Casimir bounds for Fe₄Cr₂ as a strip of 4 edge-sharing triangles

Sites 1, 6 are Cr³⁺ (s = 3/2); sites 2, 3, 4, 5 are Fe³⁺ (s = 5/2). H = Σ J Sᵢ·Sⱼ over 9 bonds (model values, cm⁻¹):
J = 60 on 2–4, 3–5
J = 50 on 2–3, 3–4, 4–5
J = 30 on 1–2, 5–6
J = 12 on 1–3, 4–6
Bound E₀, the lowest of its 20,736 energies, by splitting H into solvable pieces.

Bounds are rounded outwards (lower ones down, upper ones up). Gaps, the slack and its shares come from the printed numbers.

If H is a sum of pieces, E₀ is at least the sum of their lowest eigenvalues. S(A) sums the spins on the sites A, so S(A)² = Σ s(s+1) + 2Σ Sᵢ·Sⱼ. Two such spins of sizes a and b, coupled to c (written a ⊗ b → c), have S(A)·S(B) = [c(c+1) − a(a+1) − b(b+1)]/2. Images are under (1 6)(2 5)(3 4).

Minimizing each bond, E₀ ≥ −2×30×(3/2)×(5/2 + 1) − 2×12×(3/2)×(5/2 + 1) − 3×50×(5/2)×(5/2 + 1) − 2×60×(5/2)×(5/2 + 1) = −2803.5. That would need S₃·S(1,2,4,5) = −5.25 − 3×8.75 = −31.5, below its minimum −25.

A star is a site with some of its neighbours. A linear program shares the couplings among stars:
  7 S₃·S(1,2,4,5) ≥ −7×(5/2)×(9 + 1) = −175; likewise S₄·S(2,3,5,6)
  20 S₂·S(1,3,4) ≥ −20×(5/2)×(13/2 + 1) = −375; likewise S₅·S(3,4,6)
  5 S₃·S(1,2,5) ≥ −5×(5/2)×(13/2 + 1) = −93.75; likewise S₄·S(2,5,6)
  18 S₃·S(2,4,5) ≥ −18×(5/2)×(15/2 + 1) = −382.5; likewise S₄·S(2,3,5)
  10 S₂·S(1,4) ≥ −10×(5/2)×(4 + 1) = −125; likewise S₅·S(3,6)
Pairs in several pieces get their full J: 20 + 10 = 30 on 1–2; 7 + 5 = 12 on 1–3; 20 + 18 + 7 + 5 = 50 on 2–3; 20 + 18 + 10 + 7 + 5 = 60 on 2–4; 2×18 + 2×7 = 50 on 3–4 (and pairs equivalent by symmetry). So E₀ ≥ −2×175 − 2×375 − 2×93.75 − 2×382.5 − 2×125 = −2302.5. No weights do better: ⟨Sᵢ·Sⱼ⟩ = −3.75 on 1–2, 1–3, 4–6, 5–6; −6.25 on 2–3, 3–4, 4–5; −8.75 on 2–4, 3–5 obeys all such inequalities at this energy. But it makes S(2,3,4)² = 26.25 + 2×(−2×6.25 − 8.75) = −16.25, below its minimum 0.75.

Adding triangles:
  13 S₂·S(1,3,4) ≥ −13×(5/2)×(13/2 + 1) = −243.75; likewise S₅·S(3,4,6)
  6 S(1,2,3)² ≥ 6×(1/2)×(3/2) = 4.5; likewise S(4,5,6)²
  5 S₂·S(1,4) ≥ −5×(5/2)×(4 + 1) = −62.5; likewise S₅·S(3,6)
  12.5 S(2,3,4)² ≥ 12.5×(1/2)×(3/2) = 9.375; likewise S(3,4,5)²
  17 S₂·S₄ ≥ −17×(5/2)×(5/2 + 1) = −148.75; likewise S₃·S₅
Pairs in several pieces get their full J: 13 + 12 + 5 = 30 on 1–2; 25 + 13 + 12 = 50 on 2–3; 25 + 17 + 13 + 5 = 60 on 2–4; 2×25 = 50 on 3–4 (and pairs equivalent by symmetry). Subtract the squares' s(s+1) terms, 99×8.75 + 12×3.75 = 911.25. So E₀ ≥ −2×243.75 + 2×4.5 − 2×62.5 + 2×9.375 − 2×148.75 − 911.25 = −1793.5. Bicliques such as S(1,4)·S(2,3) gain nothing.

S(A)², S(B)² and S(A)·S(B) commute, so mixed pieces are solvable too, bonded or not:
  −S(1,5)·S(2,4) + 2 S(2,4)² is least at 4 ⊗ 1 → 5: −4 + 2×2 = 0 [2 images]
  31 S₂·S(1,3,4) + 6 S(1,3,4)² is least at 5/2 ⊗ 11/2 → 3: 31×(−16.25) + 6×35.75 = −289.25 [2 images]
  21.5 S(2,5)·S(3,4) + 2.5 S(2,5)² + 13 S(3,4)² is least at 5 ⊗ 4 → 1: 21.5×(−24) + 2.5×30 + 13×20 = −181
  −1.5 S₂·S(3,5) + 1.75 S(3,5)² is least at 5/2 ⊗ 1 → 7/2: −1.5×2.5 + 1.75×2 = −0.25 [2 images]
  −11 S₁·S₄ ≥ −11×(3/2)×(5/2) = −41.25; likewise S₃·S₆
Pairs in several pieces get their full J: 31 − 1 = 30 on 1–2; 12 − 1 − 11 = 0 on 1–4; 31 + 21.5 − 1 − 1.5 = 50 on 2–3; 31 + 21.5 + 4 + 3.5 = 60 on 2–4; 5 − 2×1 − 2×1.5 = 0 on 2–5; 26 + 2×12 = 50 on 3–4 (and pairs equivalent by symmetry). Subtract the squares' s(s+1) terms, 12×3.75 + 70×8.75 = 657.5. So E₀ ≥ −2×289.25 − 181 − 2×0.25 − 2×41.25 − 657.5 = −1500.

Any state's mean energy bounds E₀ from above. A collinear state with 2, 5 down frustrates 1–3, 3–4, 4–6 and gives −2×375 − 2×312.5 − 2×112.5 + 2×45 + 312.5 = −1197.5. In a coupled state Sᵢ acts as gᵢS(A) (projection theorem), with g = 1 at first. Joining A to B adds the energy K times the product S(A)·S(B), where K = Σ J gᵢgⱼ over the bonds between them:
  Align S(1,3,4) to 13/2: g = 3/13 for s = 3/2 and 5/13 for s = 5/2, inner bonds 12×3.75 + 50×6.25 = 357.5.
  S(1,3,4) with S₂, 13/2 ⊗ 5/2 → 4: product (20 − 48.75 − 8.75)/2 = −18.75, K = 30×(3/13) + 50×(5/13) + 60×(5/13) = 640/13, energy −12000/13; g scales by (48.75 − 18.75)/20 = 3/2 and −1/2.
  S(1,2,3,4) with S₆, 4 ⊗ 3/2 → 11/2: product (35.75 − 20 − 3.75)/2 = 6, K = 12×(15/26) = 90/13, energy 540/13; g scales by (20 + 6)/35.75 = 8/11 and 3/11.
  S(1,2,3,4,6) with S₅, 11/2 ⊗ 5/2 → 3: product (12 − 35.75 − 8.75)/2 = −16.25, K = 60×(60/143) + 50×(60/143) + 30×(3/11) = 7770/143, energy −19425/22.
So E₀ ≤ 357.5 − 12000/13 + 540/13 − 19425/22 < −1406.9, with S = 3.

method | certified E₀ | relative gap to −1445.7
9 bonds | ≥ −2803.5 | 94%
+ 32 stars | ≥ −2302.5 | 59%
+ 4 triangles | ≥ −1793.5 | 24%
+ 3 bicliques | ≥ −1793.5 | 24%
9 pieces as above | ≥ −1500.0 | 3.8%
best mixed pieces found (<0.1 s) | ≥ −1499.2 | 3.7%
SDP, ⟨O†O⟩ ≥ 0 for O linear in the spins (9 moments, <0.1 s) | ≥ −1698.9 | 18%
SDP, O quadratic (75 moments, <0.1 s) | ≥ −1453.6 | 0.55%
collinear | ≤ −1197.5 | 17%
coupled | ≤ −1406.9 | 2.7%
diagonalization (blocks ≤ 328, 0.1 s) | −1445.8 to −1445.7 | 0

Uncertified ⟨Sᵢ·Sⱼ⟩, averaged over images, in the ground state (coupled state in brackets): −3.66 (−4.38) on 1–2, 1.49 (3.61) on 1–3, −5.73 (−7.01) on 2–3, −7.09 (−7.01) on 2–4, 3.23 (6.25) on 3–4. The last split's slack, −1445.7 + 1500 = 54.3, divides among its pieces by how far their means in that state (from unrounded correlations) exceed their minima:
piece | mean | minimum | share with images
21.5 S(2,5)·S(3,4) + 2.5 S(2,5)² + 13 S(3,4)² | −166.4 | −181 | 27%
−S(1,5)·S(2,4) + 2 S(2,4)² | 6.7 | 0 | 25%
−1.5 S₂·S(3,5) + 1.75 S(3,5)² | 5.6 | −0.25 | 22%
31 S₂·S(1,3,4) + 6 S(1,3,4)² | −285.2 | −289.25 | 15%
−11 S₁·S₄ | −38.0 | −41.25 | 12%
Rounding makes the shares total 101%.

Diagonalization finds S = 2 for the ground state, not the coupled state's 3. It puts other total spins, led by 3, above −1442.5, so at least 3.2 cm⁻¹ higher.